Counting the levels of a potential that changes its power

In the continuum in three dimensions, H = −∇² + V(r) (ħ = 1, mass ½), with V(r) = 4(1 + r²)^(1/4). For E = 12, 11 and 9, limit the number N(ℓ) of levels below E with angular momentum ℓ, and the total Σ(2ℓ + 1)N(ℓ).

Limits and their constants are rounded outwards to the digits shown (lower ones down, upper ones up), before being turned into whole counts. The tables' limits and the percentages come from the printed numbers.

In t = ln r, N(ℓ) counts the levels of −d²/dt² − q below −λ², where λ = ℓ + ½ and q = r²(E − V). At E = 12, q = 4r²(3 − (1 + r²)^(1/4)), which peaks at r ≈ 5.7 and vanishes at 8.94. As q ≤ 77.26 ≤ 9.5², only ℓ ≤ 8 can count (Hardy). Each nodal interval needs its own share of ∫q₊^p dt, where q₊ = max(q, 0) (Bargmann for p = 1, otherwise Glaser–Martin–Grosse–Thirring):
∫q₊ dt ≈ 92.800, times 1/2, gives N ≤ 46.41/λ
∫q₊² dt ≈ 4881.1, times 3/16, gives N ≤ 915.3/λ³
∫q₊⁴ dt ≈ 2.0197×10⁷, times 945/8192, gives N ≤ 2330000/λ⁷
∫√q₊ dt ≈ 16.028, times 2/π, gives N ≤ 10.21, as V is monotonic (Calogero–Cohn)
Solvable wells in t, with y ∝ r^b, give both limits. Morse's c + A(2y − y²) has ⌈(√A − √(λ² − c))/|b| − ½⌉ levels. Pöschl and Teller's c + Ay/(1 + y)² has ⌈(√(A + b²/4) − 2√(λ² − c))/b − ½⌉ levels. A negative count means none. Interval arithmetic proves:
(a) Aimed at ℓ = 0, y = (r/5.7)^(3/2) allows q ≥ −7.31 + 83(2y − y²), so N ≥ ⌈5.573 − 2√(λ² + 7.31)/3⌉.
(b) Aimed at ℓ = 6, y = (r/5.4)⁴ allows q ≤ 27.28 + 212y/(1 + y)², so N ≤ ⌈3.175 − √(λ² − 27.28)/2⌉ for λ² > 27.28.
(c) Aimed at ℓ = 0, y = (r/5.4)^(5/4) allows q ≤ 79(2y − y²), so N ≤ ⌈6.611 − 4λ/5⌉.
The table has the three integral limits that depend on λ, which are to be rounded down, and the lettered ones, which are to be rounded up. Then come the range that all the limits prove, Calogero and Cohn's included, and the true N from a validated node count.
ℓ | p=1 | p=2 | p=4 | (a) | (b) | (c) | proved | N
0 | 92.9 | 7330 | 299000000 | 3.73 | none | 6.22 | 4–7 | 5
1 | 30.94 | 272 | 137000 | 3.51 | none | 5.42 | 4–6 | 4
2 | 18.6 | 58.6 | 3820 | 3.11 | none | 4.62 | 4–5 | 4
3 | 13.3 | 21.4 | 363 | 2.62 | none | 3.82 | 3–4 | 3
4 | 10.4 | 10.1 | 62.4 | 2.07 | none | 3.02 | 3–4 | 3
5 | 8.44 | 5.51 | 15.4 | 1.48 | 2.32 | 2.22 | 2–3 | 2
6 | 7.14 | 3.34 | 4.76 | 0.87 | 1.25 | 1.42 | 1–2 | 1
7 | 6.19 | 2.17 | 1.75 | 0.25 | 0.49 | 0.62 | 1 | 1
8 | 5.46 | 1.50 | 0.73 | −0.38 | −0.17 | −0.18 | 0 | 0
The total, 135, is bracketed by 4 + 12 + 20 + 21 + 27 + 22 + 13 + 15 = 134 and 7 + 18 + 25 + 28 + 36 + 33 + 26 + 15 = 188. For ℓ ≤ 8, Bargmann alone allows 807, and all the integrals 359. Numerically, as λ rises from ½, N drops at λ ≈ 1.17, 2.99, 4.70, 6.37 and 7.99. These have Σλ ≈ 23.22 and Σλ³ ≈ 900.7, which are 50% and 98% of their Lieb–Thirring limits, 46.41 and 915.3.

At E = 11, q = 11r² − 4r²(1 + r²)^(1/4), which peaks at r ≈ 4.8 and vanishes at 7.50. As q ≤ 49.38 ≤ 7.5², only ℓ ≤ 6 can count. The integrals are about 59.011, 1984.8, 3356000 and 12.747, so N ≤ 29.51/λ, 372.2/λ³, 387200/λ⁷ and 8.12.
(a) Aimed at ℓ = 4, y = (r/4.8)^(3/2) allows q ≥ −5.95 + 55(2y − y²), so N ≥ ⌈4.444 − 2√(λ² + 5.95)/3⌉.
(b) Aimed at ℓ = 0, y = (r/4.6)^(3/2) allows q ≥ −2.88 + 46(2y − y²), so N ≥ ⌈4.021 − 2√(λ² + 2.88)/3⌉.
(c) Aimed at ℓ = 4, y = (r/4.3)⁴ allows q ≤ 12.98 + 172y/(1 + y)², so N ≤ ⌈2.817 − √(λ² − 12.98)/2⌉ for λ² > 12.98.
(d) Aimed at ℓ = 0, y = (r/4.8)^(5/4) allows q ≤ 50(2y − y²), so N ≤ ⌈5.157 − 4λ/5⌉.
ℓ | p=1 | p=2 | p=4 | (a) | (b) | (c) | (d) | proved | N
0 | 59.1 | 2980 | 49600000 | 2.78 | 2.84 | none | 4.76 | 3–5 | 4
1 | 19.7 | 111 | 22700 | 2.53 | 2.51 | none | 3.96 | 3–4 | 3
2 | 11.9 | 23.9 | 635 | 2.11 | 2.006 | none | 3.16 | 3–4 | 3
3 | 8.44 | 8.69 | 60.2 | 1.59 | 1.42 | none | 2.36 | 2–3 | 2
4 | 6.56 | 4.09 | 10.4 | 1.03 | 0.81 | 1.47 | 1.56 | 2 | 2
5 | 5.37 | 2.24 | 2.55 | 0.43 | 0.18 | 0.74 | 0.76 | 1 | 1
6 | 4.54 | 1.36 | 0.79 | −0.19 | −0.46 | 0.12 | −0.04 | 0 | 0
The total, 71, is bracketed by 3 + 9 + 15 + 14 + 18 + 11 = 70 and 5 + 12 + 20 + 21 + 18 + 11 = 87.

At E = 9, q = 9r² − 4r²(1 + r²)^(1/4), which peaks at r ≈ 3.2 and vanishes at 4.96. As q ≤ 17.17 ≤ 4.5², only ℓ ≤ 3 can count. The integrals are about 20.166, 235.96, 48256 and 7.3951, so N ≤ 10.09/λ, 44.25/λ³, 5567/λ⁷ and 4.71.
(a) Aimed at ℓ = 2, y = (r/3.2)^(3/2) allows q ≥ −2.86 + 20(2y − y²), so N ≥ ⌈2.481 − 2√(λ² + 2.86)/3⌉.
(b) Aimed at ℓ = 0, y = (r/3)^(3/2) allows q ≥ −1 + 15(2y − y²), so N ≥ ⌈2.081 − 2√(λ² + 1)/3⌉.
(c) Aimed at ℓ = 2, y = (r/2.8)⁴ allows q ≤ 3.67 + 68y/(1 + y)², so N ≤ ⌈1.622 − √(λ² − 3.67)/2⌉ for λ² > 3.67.
(d) Aimed at ℓ = 0, y = (r/3)^(5/4) allows q ≤ 18(2y − y²), so N ≤ ⌈2.895 − 4λ/5⌉.
ℓ | p=1 | p=2 | p=4 | (a) | (b) | (c) | (d) | proved | N
0 | 20.2 | 354 | 713000 | 1.30 | 1.33 | none | 2.50 | 2–3 | 2
1 | 6.73 | 13.2 | 326 | 0.97 | 0.87 | none | 1.70 | 1–2 | 2
2 | 4.04 | 2.84 | 9.13 | 0.46 | 0.28 | 0.82 | 0.90 | 1 | 1
3 | 2.89 | 1.04 | 0.87 | −0.12 | −0.35 | 0.16 | 0.10 | 0 | 0
The total, 13, is bracketed by 2 + 3 + 5 = 10 and 3 + 6 + 5 = 14.

Where the rounded working above lands on a short decimal, the bound is taken one unit further out, to allow for the digits not shown.